Envelope bounds from Coulomb and oscillator tangents

(a) A particle in three dimensions has H = −∇² + V with V = 2r^(3/2) − 2/r (ħ²/2m = 1). E(n, ℓ) is the level with n radial nodes and angular momentum ℓ. Enclose E(0, 2), E(1, 5) and E(2, 1).
(b) As in (a), with V = 4r^(3/2) − 2/r.
(c) As in (a), with V = 8r^(3/2) − 2/r.

Bounds are rounded outwards (lower ones down, upper ones up). Percentage gaps come from the rounded numbers as printed.

(a) Here V′ = 3√r + 2/r², and
  (r²V′)′ = 15r^(3/2)/2 ≥ 0
  (V′/r)′ = −3/(2r^(3/2)) − 6/r⁴ ≤ 0
So V is convex in −1/r and concave in r². It lies above each tangent A − Z/r, with levels A − Z²/(2n + 2ℓ + 2)², and below each tangent B + ω²r², with levels B + ω(4n + 2ℓ + 3).

E(0, 2). The best Coulomb contact solves r³V′ = 18, near r = 1.58. At r = 25/16, Z = r²V′ = 11423/1024 and A = V + rV′ = 625/64, so E ≥ 625/64 − (11423/6144)² > 6.30. For the oscillator r³V′ = 49/2 near 1.74. At r = 16/9, ω² = V′/(2r) = 5337/4096 and B = V − rV′/2 = −217/432, so E ≤ −217/432 + 7√(5337/4096) < 7.49.

E(1, 5). The best Coulomb contact solves r³V′ = 98, near r = 2.66. At r = 25/9, Z = r²V′ = 3287/81 and A = V + rV′ = 625/27, so E ≥ 625/27 − (3287/1134)² > 14.74. For the oscillator r³V′ = 289/2 near 2.99. At r = 25/9, ω² = V′/(2r) = 29583/31250 and B = V − rV′/2 = 1667/1350, so E ≤ 1667/1350 + 17√(29583/31250) < 17.78.

E(2, 1). The best Coulomb contact solves r³V′ = 32, near r = 1.90. At r = 16/9, Z = r²V′ = 1186/81 and A = V + rV′ = 320/27, so E ≥ 320/27 − (593/324)² > 8.50. For the oscillator r³V′ = 169/2 near 2.55. At r = 9/4, ω² = V′/(2r) = 793/729 and B = V − rV′/2 = 17/48, so E ≤ 17/48 + 13√(793/729) < 13.92.

The bounds, and their gap as a share of the state's kinetic energy, are
level | lower | upper | numerical (uncertified) | kinetic energy (uncertified) | gap
E(0, 2) | 6.30 | 7.49 | 7.209 | 4.02 | 30%
E(1, 5) | 14.74 | 17.78 | 17.310 | 7.98 | 38%
E(2, 1) | 8.50 | 13.92 | 12.913 | 6.44 | 84%

(b) Here V′ = 6√r + 2/r², and
  (r²V′)′ = 15r^(3/2) ≥ 0
  (V′/r)′ = −3/r^(3/2) − 6/r⁴ ≤ 0
So V is convex in −1/r and concave in r².

E(0, 2). The best Coulomb contact solves r³V′ = 18, near r = 1.31. At r = 49/36, Z = r²V′ = 19399/1296 and A = V + rV′ = 1715/108, so E ≥ 1715/108 − (19399/7776)² > 9.65. For the oscillator r³V′ = 49/2 near 1.44. At r = 36/25, ω² = V′/(2r) = 132265/46656 and B = V − rV′/2 = −533/1500, so E ≤ −533/1500 + 7√(132265/46656) < 11.44.

E(1, 5). The best Coulomb contact solves r³V′ = 98, near r = 2.19. At r = 9/4, Z = r²V′ = 761/16 and A = V + rV′ = 135/4, so E ≥ 135/4 − (761/224)² > 22.20. For the oscillator r³V′ = 289/2 near 2.46. At r = 64/25, ω² = V′/(2r) = 507145/262144 and B = V − rV′/2 = 23393/8000, so E ≤ 23393/8000 + 17√(507145/262144) < 26.57.

E(2, 1). The best Coulomb contact solves r³V′ = 32, near r = 1.57. At r = 25/16, Z = r²V′ = 10399/512 and A = V + rV′ = 625/32, so E ≥ 625/32 − (10399/4096)² > 13.08. For the oscillator r³V′ = 169/2 near 2.10. At r = 9/4, ω² = V′/(2r) = 1522/729 and B = V − rV′/2 = 49/24, so E ≤ 49/24 + 13√(1522/729) < 20.83.

The bounds, and their gap as a share of the state's kinetic energy, are
level | lower | upper | numerical (uncertified) | kinetic energy (uncertified) | gap
E(0, 2) | 9.65 | 11.44 | 11.059 | 5.86 | 31%
E(1, 5) | 22.20 | 26.57 | 25.931 | 11.8 | 37%
E(2, 1) | 13.08 | 20.83 | 19.524 | 9.46 | 82%

(c) Here V′ = 12√r + 2/r², and
  (r²V′)′ = 30r^(3/2) ≥ 0
  (V′/r)′ = −6/r^(3/2) − 6/r⁴ ≤ 0
So V is convex in −1/r and concave in r².

E(0, 2). The best Coulomb contact solves r³V′ = 18, near r = 1.08. At r = 289/256, Z = r²V′ = 4783859/262144 and A = V + rV′ = 24565/1024, so E ≥ 24565/1024 − (4783859/1572864)² > 14.7. For the oscillator r³V′ = 49/2 near 1.19. At r = 81/64, ω² = V′/(2r) = 3096496/531441 and B = V − rV′/2 = 3299/6912, so E ≤ 3299/6912 + 7√(3096496/531441) < 17.4.

E(1, 5). The best Coulomb contact solves r³V′ = 98, near r = 1.80. At r = 16/9, Z = r²V′ = 4258/81 and A = V + rV′ = 1280/27, so E ≥ 1280/27 − (2129/567)² > 33.3. For the oscillator r³V′ = 289/2 near 2.02. At r = 49/25, ω² = V′/(2r) = 519835/117649 and B = V − rV′/2 = 24239/6125, so E ≤ 24239/6125 + 17√(519835/117649) < 39.7.

E(2, 1). The best Coulomb contact solves r³V′ = 32, near r = 1.29. At r = 49/36, Z = r²V′ = 18103/648 and A = V + rV′ = 1715/54, so E ≥ 1715/54 − (18103/5184)² > 19.5. For the oscillator r³V′ = 169/2 near 1.73. At r = 16/9, ω² = V′/(2r) = 19161/4096 and B = V − rV′/2 = 1319/432, so E ≤ 1319/432 + 13√(19161/4096) < 31.2.

The bounds, and their gap as a share of the state's kinetic energy, are
level | lower | upper | numerical (uncertified) | kinetic energy (uncertified) | gap
E(0, 2) | 14.7 | 17.4 | 16.85 | 8.58 | 31%
E(1, 5) | 33.3 | 39.7 | 38.79 | 17.4 | 37%
E(2, 1) | 19.5 | 31.2 | 29.42 | 13.9 | 84%